Order of two Bloch levels at S in a rectangular lattice with plane group p2mm

A particle in the infinite continuum has H = −∇² + V, with

V = −0.2 C₁ − 0.2 C₂ + 0.2 C₃
C₁ = cos y
C₂ = cos x cos y
C₃ = cos 2x

The coordinates are the phases bᵢ·r of the cell's reciprocal basis, so ∇² = ∂x² + 2∂y², with energies in units of ħ²b₁²/2m. Reciprocal vectors G = (h, j) have integer entries, and |G|² = h² + 2j².

At Bloch vector k = (1/2, 1/2), sector A is even under (x, y) → (−x, −y), and odd under (−x, y). Sector B is even under (−x, y) and (−x, −y). Bound their lowest levels, E_A and E_B, and Δ = E_B − E_A.

Bounds are rounded outwards (lower ones down, upper ones up). Percentages, and bounds on Δ for this V, come from the printed numbers.

Term by term V ≥ −(0.2×1 + 0.2×1 + 0.2×1) = −0.6, and subdividing the cell proves V ≥ v = −0.426.

Sector A has symmetrized waves of kinetic energy 0.75, 2.75, 4.75, …, of which nine are needed.

function | kinetic energy t | mean square
f₁ = sin(x/2) sin(y/2) | 0.75 | 1/4
f₂ = sin(3x/2) sin(y/2) | 2.75 | 1/4
f₃ = sin(x/2) sin(3y/2) | 4.75 | 1/4
f₄ = sin(5x/2) sin(y/2) | 6.75 | 1/4
f₅ = sin(3x/2) sin(3y/2) | 6.75 | 1/4
f₆ = sin(5x/2) sin(3y/2) | 10.75 | 1/4
f₇ = sin(7x/2) sin(y/2) | 12.75 | 1/4
f₈ = sin(7x/2) sin(3y/2) | 16.75 | 1/4
f₉ = sin(9x/2) sin(y/2) | 20.75 | 1/4

C₁f₁ = −(1/2) f₁ + (1/2) f₃
C₂f₁ = (1/4) f₁ − (1/4) f₂ − (1/4) f₃ + (1/4) f₅
C₃f₁ = −(1/2) f₂ + (1/2) f₄
Vf₁ = 0.05 f₁ − 0.05 f₂ − 0.05 f₃ + 0.1 f₄ − 0.05 f₅
C₁f₄ = −(1/2) f₄ + (1/2) f₆
C₂f₄ = −(1/4) f₂ + (1/4) f₅ − (1/4) f₇ + (1/4) f₈
C₃f₄ = (1/2) f₁ + (1/2) f₉
Vf₄ = 0.1 f₁ + 0.05 f₂ + 0.1 f₄ − 0.05 f₅ − 0.1 f₆ + 0.05 f₇ − 0.05 f₈ + 0.1 f₉

So f₁ has energy θ = 0.75 + 0.05 = 0.8, and squared couplings (after normalization) w₂ = 0.05² = 0.0025, w₃ = 0.05² = 0.0025, w₄ = 0.1² = 0.01 and w₅ = 0.05² = 0.0025. Orthogonal to f₁ and f₄, H ≥ t + v ≥ 2.75 − 0.426 = 2.324. So E = 0.7955 is a lower bound if the Schur complement of H − E on f₁ and f₄ is nonnegative. Each other function lowers that by at most the product of its couplings over t + v − E, which leaves 1/4 × [[a, b], [b, c]], with
a = 0.0045 − 0.0025/1.5285 − 0.0025/3.5285 − 0.0025/5.5285 ≥ 0.0017
c = 6.0545 − 0.0025/1.5285 − 0.0025/5.5285 − 0.01/9.5285 − 0.0025/11.5285 − 0.0025/15.5285 − 0.01/19.5285 ≥ 6.05047
|b| = |0.1 + 0.0025/1.5285 − 0.0025/5.5285| ≤ 0.10119
As a > 0 and ac ≥ b², E_A ≥ 0.7955. From above, f₁ + u f₄ has energy (0.8 + 0.2 u + 6.85 u²)/(1 + u²), and u = −0.017 gives E_A ≤ 0.7984.

Sector B starts at t = 0.75, 2.75, 4.75, …, of which eight are needed.

function | t | mean square
g₁ = cos(x/2) cos(y/2) | 0.75 | 1/4
g₂ = cos(3x/2) cos(y/2) | 2.75 | 1/4
g₃ = cos(x/2) cos(3y/2) | 4.75 | 1/4
g₄ = cos(5x/2) cos(y/2) | 6.75 | 1/4
g₅ = cos(3x/2) cos(3y/2) | 6.75 | 1/4
g₆ = cos(5x/2) cos(3y/2) | 10.75 | 1/4
g₇ = cos(x/2) cos(5y/2) | 12.75 | 1/4
g₈ = cos(3x/2) cos(5y/2) | 14.75 | 1/4

C₁g₁ = (1/2) g₁ + (1/2) g₃
C₂g₁ = (1/4) g₁ + (1/4) g₂ + (1/4) g₃ + (1/4) g₅
C₃g₁ = (1/2) g₂ + (1/2) g₄
Vg₁ = −0.15 g₁ + 0.05 g₂ − 0.15 g₃ + 0.1 g₄ − 0.05 g₅
C₁g₃ = (1/2) g₁ + (1/2) g₇
C₂g₃ = (1/4) g₁ + (1/4) g₂ + (1/4) g₇ + (1/4) g₈
C₃g₃ = (1/2) g₅ + (1/2) g₆
Vg₃ = −0.15 g₁ − 0.05 g₂ + 0.1 g₅ + 0.1 g₆ − 0.15 g₇ − 0.05 g₈

Here θ = 0.75 − 0.15 = 0.6, and w₂ = 0.05² = 0.0025, w₃ = 0.15² = 0.0225, w₄ = 0.1² = 0.01 and w₅ = 0.05² = 0.0025. Keeping g₁ and g₃, with E = 0.5911 below 2.75 − 0.426:
a = 0.0089 − 0.0025/1.7329 − 0.0125/5.7329 ≥ 0.00527
c = 4.1589 − 0.0025/1.7329 − 0.01/5.7329 − 0.01/9.7329 − 0.0225/11.7329 − 0.0025/13.7329 ≥ 4.15258
|b| = |−0.15 + 0.0025/1.7329 + 0.005/5.7329| ≤ 0.14769
As a > 0 and ac ≥ b², E_B ≥ 0.5911. From above, g₁ + u g₃ has energy (0.6 − 0.3 u + 4.75 u²)/(1 + u²), and u = 0.036 gives E_B ≤ 0.5946.

So far −0.2073 ≤ Δ ≤ −0.2009, which already puts B lower. Now let P project on a sector's n functions of least kinetic energy, listed above or not. Ritz's upper bound ignores the rest. Schur's lower bound keeps the couplings to them, but lowers V to −0.426 among them. Aronszajn's lowers W = V + 0.426 ≥ 0 to WP(PWP)⁻¹PW, and also bounds the second level, which Temple's inequality needs.

sector | n | Ritz (upper) | Schur | Aronszajn | Temple | (upper − best lower)/splitting | time
A | 1 | 0.8000 | 0.7953 | 0.7954 | 0.7885 | 2.2% | 3 ms
A | 3 | 0.7982 | 0.7957 | 0.7957 | 0.7917 | 1.2% | 3 ms
A | 8 | 0.79595371 | 0.79595318 | 0.79595318 | 0.79594961 | 0.00026% | 3 ms
B | 1 | 0.6000 | 0.5903 | 0.5906 | 0.5783 | 4.6% | 3 ms
B | 3 | 0.5935 | 0.5913 | 0.5913 | 0.5875 | 1.1% | 2 ms
B | 8 | 0.59146057 | 0.59145984 | 0.59145985 | 0.59145522 | 0.00035% | 3 ms

Hence −0.20449386 ≤ Δ ≤ −0.20449261, and B is lower. Among all the levels at this k (uncertified), E_A is band 3 and E_B is band 1.

First-order perturbation theory gives Δ = −0.2. Second order gives 0.8 − 0.0025/2 − 0.0025/4 − 0.0125/6 ≈ 0.796042 for A, which is provably too high, by about 0.043% of |Δ|. For B it gives 0.6 − 0.0025/2 − 0.0225/4 − 0.0125/6 ≈ 0.591042, which is provably too low, by about 0.20% of |Δ|.

By Hellmann–Feynman, ⟨C⟩ is a level's slope in that term's amplitude. The means in the converged states are uncertified, and the last column is proved.

term | mean in f₁ | in state A | in g₁ | in state B | Δ without the term
C₁ | −1/2 | −0.49 | 1/2 | 0.53 | [−0.000001, 0.000001]
C₂ | 1/4 | 0.24 | 1/4 | 0.26 | [−0.200, −0.199]
C₃ | 0 | −0.04 | 0 | −0.04 | [−0.205, −0.204]